Stacking of close-packed layers, with J₁, J₂, J₃, J₄ and K

An infinite stack of close-packed layers has each layer in position A, B or C, unlike the one below. Let σᵢ = +1 if the step to layer i is A→B, B→C or C→A, and −1 otherwise. The energy is the sum over i of w = −J₁σᵢ₋₁σᵢ − J₂σᵢ₋₂σᵢ − J₃σᵢ₋₃σᵢ − J₄σᵢ₋₄σᵢ − Kσᵢ₋₃σᵢ₋₂σᵢ₋₁σᵢ. Bound the least energy per layer, E₀, over all sequences, for (J₁, J₂, J₃, J₄, K) = (−2, −2, −2, −6, −1) and (−1, 1, −1, −1, −2).

Call a layer h if its two neighbours have the same position, and c otherwise. Then σ changes sign exactly at the h layers, so the letters fix every term. A sequence is a walk v → v′ on 8 states, the last three symbols, and w(x) is the cost of appending x. For any function u, u(v′) − u(v) telescopes, so E₀ ≥ min [w + u(v′) − u(v)] over all steps. Any cycle's mean cost is an upper bound, and the best u reaches the minimum mean cycle.

For (−2, −2, −2, −6, −1), no step is cheaper than appending h to ccc, so E₀ ≥ −2 − 2 − 2 − 6 − 1 = −13. Howard's policy iteration chooses one step p from each state, at first the cheapest. It keeps the best cycle, reroutes the states that miss it, and solves u(v) = w − (cycle mean) + u(v′) along p. The next round takes the steps of least w + u(v′). The table gives each round's p, after rerouting, and its u.

v | w(c) | w(h) | p₁ | u₁ | p₂ | u₂
ccc | 13 | −13 | h | 4 | h | 4
cch | −7 | 7 | c | 11 | c | 11
chc | −5 | 5 | h | 12 | h | 12
chh | 7 | −7 | h | 0 | h | 0
hcc | 1 | −1 | h | 16 | c | 11
hch | 5 | −5 | h | 1 | h | 1
hhc | 7 | −7 | h | 0 | h | 0
hhh | −5 | 5 | c | 1 | c | 1

Gaps are relative to the full range of the energy per layer, from the minimum to the maximum mean cycle, 19.
Round 1: repeating (hchh) = 8H gives E₀ ≤ −6. The worst step, hcc → ccc, gives E₀ ≥ 1 + 4 − 16 = −11, a gap of 26%.
Round 2: repeating (hchh) = 8H gives E₀ ≤ −6. Take u = u₂. Then no excess Δ = w + u(v′) − u(v) + 6 is negative:

v | u | Δ(c) | Δ(h)
ccc | 4 | 19 | 0
cch | 11 | 0 | 2
chc | 12 | 0 | 0
chh | 0 | 13 | 0
hcc | 11 | 0 | 5
hch | 1 | 22 | 0
hhc | 0 | 24 | 0
hhh | 1 | 0 | 11

Δ vanishes along cch → chc → hcc → ccc → cch, which repeats (ccch), the polytype 8H with layers ABCABACB, so E₀ = (J₃ + 2J₄ − J₁)/2 = −6. The only other such cycle, (chhh) = 8H, shares no state with it, so there is no residual entropy. Now vary K alone. As E₀ is concave, certificates at the crossings and limits (not shown) prove the whole table.

a ground state | E₀ | range
(cchh) = 12R | 6 + K | K ≤ −15
(cch) = 6H | (K − 12)/3 | −15 ≤ K ≤ −6
(ccch) = 8H | −6 | −6 ≤ K ≤ 10
(h) = 2H | 4 − K | K ≥ 10

For (−1, 1, −1, −1, −2), no step is cheaper than appending h to ccc, so E₀ ≥ −1 + 1 − 1 − 1 − 2 = −4.

v | w(c) | w(h) | p₁ | u₁
ccc | 4 | −4 | h | −12/5
cch | 2 | −2 | h | 0
chc | −4 | 4 | c | −14/5
chh | 2 | −2 | h | 2/5
hcc | 2 | −2 | h | −2/5
hch | 4 | −4 | h | −2
hhc | −2 | 2 | c | −4/5
hhh | 0 | 0 | c | 4/5

Round 1: repeating (hhcch) = 10H gives E₀ ≤ −8/5. Take u = u₁. Then no excess Δ = w + u(v′) − u(v) + 8/5 is negative:

v | u | Δ(c) | Δ(h)
ccc | −12/5 | 28/5 | 0
cch | 0 | 4/5 | 0
chc | −14/5 | 0 | 32/5
chh | 2/5 | 12/5 | 0
hcc | −2/5 | 8/5 | 0
hch | −2 | 24/5 | 0
hhc | −4/5 | 0 | 12/5
hhh | 4/5 | 0 | 8/5

Δ vanishes along hhh → hhc → hcc → cch → chh → hhh, which repeats (cchhh), the polytype 10H with layers ABCACACBAB, so E₀ = (J₁ − J₂ + J₃ − J₄ + 3K)/5 = −8/5. No other cycle ties. A cheapest fault, …(cchhh) cchcchhh (cchhh)…, pays 4/5 on cch → chc. Now vary J₂ alone.

a ground state | E₀ | range
(ch) = 4H | 3 + J₂ | J₂ ≤ −7
(cch) = 6H | (J₂ − 5)/3 | −7 ≤ J₂ ≤ 1/2
(cchhh) = 10H | (−7 − J₂)/5 | 1/2 ≤ J₂ ≤ 3
(h) = 2H | 1 − J₂ | J₂ ≥ 3